Closed-walk bounds for the Γ-matrix Kitaev model on a five-coordinated tetragonal net, K = (1, 3, 3)

Spins 3/2, each with five anticommuting Hermitian matrices Γ that square to 1, sit on an infinite five-coordinated tetragonal net. Its 3D cell has eight sites (A1 to A8), and A5(0,−1,0) is A5 shifted by (0,−1,0) cells. Each cell's 20 bonds form three symmetry classes:
class 1, K₁ = 1: A1–A5, A1–A5(0,−1,0), A2–A7, A2–A7(0,−1,0), A3–A4, A3–A4(−1,0,0), A6–A8, A6–A8(−1,0,0) (making chains)
class 2, K₂ = 3: A1–A3, A1–A6(0,0,1), A2–A3(1,0,1), A2–A6(0,−1,0), A4–A5(0,−1,−1), A4–A7, A5–A8(−1,0,0), A7–A8(0,0,1) (making chains)
class 3, K₃ = 3: A1–A2, A3–A6, A4–A8, A5–A7 (making dimers)
A site uses a different Γ for each of its bonds in H = Σ K ΓᵢΓⱼ. Bound the ground-state energy per site, e, without assuming a flux sector.

Bounds are rounded outwards (lower ones down, upper ones up). Gaps come from the printed bounds.

Kitaev's mapping turns H into free Majorana fermions with conserved bond signs uᵢⱼ = −uⱼᵢ = ±1. For the best signs, e = −⟨|ε|⟩/2, averaged over the eigenvalues ε of Mᵢⱼ = iKuᵢⱼ. Row sums show |ε| ≤ 11. The moments μₙ = ⟨εⁿ⟩ count closed walks, and odd loops cancel against their reverses. Let w₁, w₂, w₃, w₄, w₅, w₆ be the mean product of iu around these loops, from −1 (π flux) to 1:
w₁: A1–A2–A7–A5, four squares a cell
w₂: A1–A2–A7–A2(0,1,0)–A6–A3, eight hexagons a cell
w₃: A1–A3–A4–A7–A8(0,0,1)–A6(0,0,1), four hexagons a cell
w₄: A1–A3–A6–A2(0,1,0)–A7–A5, four hexagons a cell
w₅: A1–A3–A4(−1,0,0)–A7(−1,0,0)–A8(−1,0,1)–A6(0,0,1), four hexagons a cell
w₆: A1–A5–A7–A2–A7(0,−1,0)–A5(0,−1,0), four hexagons a cell
With ΣK² = 29 at A1,
  μ₂ = 29
  μ₄ = 1437 + 36w₁
  μ₆ = 83693 + 5184w₁ + 972w₂ + 486w₃ + 486w₄ + 486w₅ + 54w₆
  μ₈ = 5290369 + 558720w₁ + 176256w₂ + 88128w₃ + 88128w₄ + 88128w₅ + 11592w₆ + 86256v
where −1 ≤ v ≤ 1 averages the 120 further loops a cell that 8 steps can trace.

Cauchy–Schwarz gives e ≥ −√μ₂/2 ≥ −2.6926. An even polynomial that touches t = |ε| from above at 3 and 8 uses more:
  83520 + 13465t² − 170t⁴ + t⁶ − 63888t = (t − 3)²(t − 8)²(145 + 22t + t²) ≥ 0.
Averaging gives 63888⟨|ε|⟩ ≤ 313408 − 936w₁ + 972w₂ + 486w₃ + 486w₄ + 486w₅ + 54w₆, which is at most 316828, at w₁ = −1, w₂ = 1, w₃ = 1, w₄ = 1, w₅ = 1 and w₆ = 1. So e ≥ −79207/31944 > −2.4796.

For a trial sector, take u = 1 along each bond as listed, but −1 on A1–A5, A2–A7(0,−1,0), A4–A5(0,−1,−1), A7–A8(0,0,1) and A3–A6, repeated in every cell. Then w₁ = −1, w₂ = 1, w₃ = 1, w₄ = −1, w₅ = 1 and w₆ = 1, and this sector has μ₄ = 1401 and μ₆ = 80021. Hölder's inequality gives e ≤ −√(μ₂³/μ₄)/2 ≤ −2.0861, and polynomials under |ε| of degree 8 and 32 give −2.2784 and −2.4066. An uncertified band sum is −2.4124.

Any even polynomial above |ε| on [0, 11] bounds e from below once every loop is given its worst flux. A linear program picks one of each degree, and Sturm's theorem checks it. The last two columns describe the uncertified optimum, and like the gap they use the loop relations.
degree | loop types | e ≥ | with loop relations | relative gap to −2.4066 | touches at t | w₁, w₂, w₃, w₄
2 | 0 | −2.6926 | −2.6926 | 12% | 5.4 | –
4 | 1 | −2.5862 | −2.5862 | 7.5% | 4.8, 11.0 | −1
6 | 6 | −2.4752 | −2.4683 | 2.6% | 3.3, 7.7 | −1, 1, 1, −1
8 | 25 | −2.4628 | −2.4537 | 2.0% | 3.0, 7.4, 11.0 | −1, 1, 1, −1
10 | 173 | −2.4534 | −2.4329 | 1.1% | 2.5, 6.3, 8.5 | −1, 1, 1, −1
Loops of types 1 and 2 merge into one of type 4, whose sign is their product. That relation requires −w₁ + w₂ + w₄ ≤ 1. Without the relations, the optimum at degree 6 has w₁ = −1, w₂ = 1 and w₄ = 1, which makes the left side 3.

The best lower bound is the table's entry for degree 10 with loop relations, from a separate polynomial that isn't printed. So −2.4329 ≤ e ≤ −2.4066. The 0.0263 between the bounds is too wide for this energy argument to fix the sign of w₁, w₂ or w₃. Only w₁, w₂ and w₃ were tested in this way.